Ground-state energy of soft matter in 5 dimensions with the double-Gaussian potential exp(−2r²) − 0.25 exp(−6r²)

Identical classical particles lie in 5 dimensions at mean density 1, with the pair energy v(r) = exp(−2r²) − 0.25 exp(−6r²). They may coincide. Bound e₀, the infimum of the energy per particle e over all periodic configurations, with any cell and any number of particles in it.

Bounds are rounded outwards (lower ones down, upper ones up). Unless stated otherwise, gaps come from the printed bounds.

Poisson summation gives, for any smooth and rapidly falling radial h,
e = [ĥ(0) − h(0)]/2 + ½ Σ n (v − h)(r) + ½ Σ m ĥ(k),
where n is the mean number of partners at distance r, m ≥ 0 is the Bragg intensity at |k| > 0 (1 for each reciprocal vector of a lattice), and transforms use exp(−2πik·x). The first term is Cohn and Kumar's bound if h ≤ v and ĥ ≥ 0. Numerically v̂(0) = 3.0428, and v̂ dips to −0.0024 at k = 1.26, so h = v isn't allowed. The D₅* crystal has its first Bragg shell at 1.231, and putting that at the dip would take (1.231/1.26)⁵ = 0.89 particles per site.

The best trial crystal from a wider scan, and four of its rivals, with each pair on a site costing v(0) = 0.75. Both v and e use the unrounded r, and e covers all shells, with the tail bounded.
crystal | per site | first three r (n) on other sites | v(r) | e, at most
D₅* | 1 | 1.149 (10), 1.284 (32), 1.625 (40) | 0.0713, 0.0369, 0.00510 | 1.08051
D₅ | 1 | 1.231 (40), 1.741 (90), 2.132 (240) | 0.0482, 0.00233, 0.000112 | 1.0833
A₅⁺² | 1 | 1.176 (20), 1.358 (30), 1.796 (60) | 0.0628, 0.0250, 0.00157 | 1.0836
D₅* | 2 | 1.32 (20), 1.475 (64), 1.866 (80) | 0.0307, 0.0129, 0.000945 | 1.1364
D₅ | 2 | 1.414 (80), 2 (180), 2.449 (480) | 0.0183, 0.000335, 6.14×10⁻⁶ | 1.1393

A certificate of degree 3. With x = 0.8πr² and y = πk²/0.8, the transform takes x, x², x³ times e⁻ˣ to 2.5 − y, 8.75 − 7y + y², 39.375 − 47.25y + 13.5y² − y³ times 0.8^(−5/2) e⁻ʸ. So
h = (0.749 + 0.233x + 0.041x² − 0.00138x³) e⁻ˣ has
ĥ = 0.8^(−5/2) (1.6359125 − 0.454795y + 0.02237y² + 0.00138y³) e⁻ʸ.
Interval arithmetic proves h ≤ v and ĥ ≥ 0. It's nearly tight at r = 0 (v = 0.7500, h = 0.7490), r = 1.35 (v = 0.02612, h = 0.02608) and k = 1.28 (ĥ = 9.4×10⁻⁶). With ĥ(0) = 2.8578 it gives e₀ ≥ 1.054.

Higher degrees, verified in the same way, with the best of five widths. Gaps are relative to the correlation energy, 0.4409, by which the upper bound undercuts the 1.5214 of uncorrelated particles. The shells (uncertified) are the first with a weight over 0.001 in the relaxed optimum, the cheapest n, m ≥ 0 that obey Poisson's formula to that degree. No configuration need have them.
degree | x/πr² | r (n) | k (m) | lower bound | gap | seconds (for that width)
3 | 0.8 | 0 (0.18), 1.349 (75.5) | 1.275 (70.8) | 1.0564 | 5.5% | 0.07
7 | 1 | 0 (0.23), 1.318 (61.2), 2.043 (318) | 1.215 (50), 1.89 (274) | 1.07062 | 2.2% | 0.1
15 | 1 | 0 (0.21), 1.309 (58.7), 1.992 (246) | 1.215 (48.7), 1.849 (203) | 1.07175 | 2.0% | 0.2
27 | 1 | 0 (0.2), 1.309 (58.5), 1.987 (238) | 1.215 (48.6), 1.845 (198) | 1.07182 | 2.0% | 0.3
41 | 1.5 | 0 (0.2), 1.309 (58.5), 1.987 (238) | 1.215 (48.6), 1.845 (198) | 1.07182 | 2.0% | 0.6
So 1.07182 ≤ e₀ ≤ 1.08051.

The gap, from unrounded values, shell by shell in the best trial state:
shell | n or m | share of gap
r = 1.149 | 10 | 55.3%
r = 1.284 | 32 | 2.1%
r = 1.625 | 40 | 30.8%
k = 1.231 | 40 | 2.2%
k = 1.741 | 90 | 6.0%
k = 2.132 | 240 | 1.4%
Farther shells supply 2.2%.

The last h also proves e₀ ≥ 1.44682ρ − 0.375 at every density ρ.